Delsarte–Yudin and Cohn–Woo three-point bounds for 12 axes on ℝP² with the exponential repulsion exp(−6r)

N = 12 undirected axes in ℝ³ act as classical particles. Two at an angle θ have the distance r = sin θ. The energy E sums exp(−6r) over all 66 pairs, and E₀ is its minimum.

Bounds are rounded outwards (lower ones down, upper ones up). The percentages that pairs and triples leave or close come from the printed bounds, and shares of the slack are rounded so that they add up.

Write exp(−6r) as f(t), with t = cos²θ. The zonal polynomials of ℝP² are P₁ = (3t − 1)/2, P₂ = (35t² − 30t + 3)/8, P₃ = (231t³ − 315t² + 105t − 5)/16, P₄ = (6435t⁴ − 12012t³ + 6930t² − 1260t + 35)/128, … By the addition theorem, each structure factor S_k = 1 + (1/6) Σ_pairs P_k(t) is a sum of squares. For h = Σ c_k P_k,
E = 72 c₀ − 6 h(1) + Σ_pairs (f − h) + 6 Σ_(k≥1) c_k S_k,
so E₀ ≥ 72 c₀ − 6 h(1) if h ≤ f and c₁, c₂, … ≥ 0.

Where should h touch f? The uniform moments are ⟨t^j⟩ = 1/3, 1/5, 1/7, 1/9, … If S₁ to S_m vanished, a particle's 11 partners would have Σ t^j = 12⟨t^j⟩ − 1 = 3, 7/5, 5/7, 1/3, … up to j = m. Rule m, the Gauss or Radau quadrature for these sums, puts w partners at each root t of a polynomial. As f's derivatives are nonnegative, its Hermite interpolant there is an h ≤ f. Each has c_k ≥ 0, and proves E₀ ≥ 6 Σ w f. The last column is the rule's own 1 + Σ w P_(m+1)(t), which no real configuration can make negative. All entries are calculated from the unrounded t and w.
m | polynomial | t (w) | f(t) | lower bound | S_(m+1)
1 | 11t − 3 | 3/11 (11) | 0.005995 | 0.395 | −2.5
2 | t(15t − 7) | 0 (4.57), 7/15 (6.43) | 0.002479, 0.01250 | 0.5502 | −0.88
3 | 35t² − 20t + 1 | 0.055 (5.81), 0.516 (5.19) | 0.002934, 0.01539 | 0.5815 | 1.8
At m = 4, the rule has a root outside (0, 1). Rule 3 has S₅ = 3.0, S₆ = −1.5, S₇ = 1.4, S₈ = 1.1, S₉ = 2.1. Imposing S_k ≥ 0 up to k = 16 gives 0.58463.

For an explicit h of degree 3, round the nodes to 0.05, 0.05, 0.5, 0.5 (doubled where h is tangent). Calculated unrounded and shown to 6 decimals, f's divided differences are
order 0: 0.002885, 0.002885, 0.01437, 0.01437
order 1: 0.008881, 0.02552, 0.060965
order 2: 0.036976, 0.078766
order 3: 0.092867
h = 0.002885 + 0.008881(t − 0.05) + 0.036976(t − 0.05)² + 0.092867(t − 0.05)²(t − 0.5)
= 0.002418 + 0.010059t − 0.018744t² + 0.092867t³
= 0.015289 + 0.040217 P₁ + 0.024661 P₂ + 0.006432 P₃.
Here f − h = (t − 0.05)²(t − 0.5)² f⁽⁴⁾(ξ)/24 ≥ 0, h(1) = 0.0866 and E₀ ≥ 0.581.

Could real particles follow rule 3? Call its shells A, B. The polynomials ℓ_a = Σ ℓ_ak P_k that are 1 on shell a and 0 on the others are 0.3966 − 1.4471 P₁, 0.6034 + 1.4471 P₁. Sums of their products would be uniform averages, so a pair in shell c, at t, would carry 12 Σ ℓ_ak ℓ_bk P_k(t)/n_k − ℓ_a(1)δ_bc − ℓ_b(1)δ_ac triangles with the other sides a and b, where n_k = 1, 5 counts harmonics. The table uses the unrounded t and ℓ.
ab on c | Gram determinant (best signs) | count
AA on A | 0.86 | 1.893
AB on A | 0.453 | 2.917
BB on A | 0.155 | 2.273
AA on B | 0.453 | 3.265
AB on B | 0.155 | 2.545
BB on B | 0.193 | 1.645
The counts aren't all integers.

For three distinct particles x, y, z let u = x·y, v = x·z, p = y·z − uv and q = (1 − u²)(1 − v²). The zonal polynomials of the azimuths about x become Q₀ = 1, Q₁ = p, Q₂ = 2p² − q, Q₃ = 4p³ − 3pq, Q₄ = 8p⁴ − 8p²q + q², Q₅ = 16p⁵ − 20p³q + 5pq², … Averaged over triples, for i, j of the parity of k, M_k[i, j] = 10⟨u^i v^j Q_k⟩ + ⟨u^(i+j) (1 − u²)^k⟩ is positive semidefinite, by the same addition theorem, and the Gram determinant requires q ≥ p². A semidefinite program adds this up to total degree D, and interval arithmetic verifies its bound.
D | moments | nearest shells t (w) with w > 0.06, uncertified | lower bound | seconds
12 | 33 | 0.01 (2.2), 0.05 (1.8), 0.16 (2.1), 0.53 (4.9) | no gain | 0.4
16 | 63 | 0.005 (2.5), 0.09 (2.8), 0.26 (0.9), 0.49 (2.8), 0.57 (2) | 0.58843 | 0.6
20 | 107 | …, 0.05 (2.2), 0.2 (1.7), 0.37 (1), 0.54 (3.9), 0.63 (0.1) | 0.59008 | 2.7
24 | 168 | …, 0.03 (2.7), 0.13 (1.5), 0.3 (1.4), 0.5 (2), 0.57 (2.3) | 0.59100 | 35

The best of 1000 numerical descents has, numerically, the point group D4h and 3 kinds of site (4 + 4 + 4). Its pairs lie at t = 1×10⁻⁶ (×8), 0.012 (×4), 0.020 (×4), 0.032 (×4), 0.083 (×8), 0.244 (×8), 0.257 (×2), 0.423 (×8), 0.519 (×2), 0.552 (×8), 0.568 (×4), 0.573 (×4), 0.607 (×2), where f = 0.002479, 0.002572, 0.002629, 0.002733, 0.003200, 0.005430, 0.005681, 0.01047, 0.01560, 0.01801, 0.01938, 0.01979, 0.02323 (at the unrounded t). Its verified energy gives 0.59100 ≤ E₀ ≤ 0.59410. Pairs alone leave 1.6% of the upper bound. Triples close 0% of that at D = 12, 40.1% at D = 16, 57.6% at D = 20 and 67.3% at D = 24, leaving 0.52%.

At D = 20 the gain over pairs (uncertified) falls to 55% without M₁, 49% without M₂, 68% without M₃, 70% without M₄ and 83% without M₅. It stays above 95% without any one of q ≥ p² and M₀. These tests don't cover the other constraints. At D = 24, S₁ to S₇ are 0.00095, 0.0031, 0.014, 2.1, 1.6, 0.47, 0.38 in the relaxed optimum and 4.5×10⁻⁵, 0.0095, 0.024, 2.2, 1.4, 0.70, 0.35 in the trial. On the trial, the certificate's slack comes from M₄ (25%), M₆ (17%), penalized triangles (17%), M₃ (12%), M₅ (9%), M₂ (8%) and smaller terms (12%). No pair's slack can exceed the gap, so interval bounds on it show that a ground state has every r ≥ 0.31.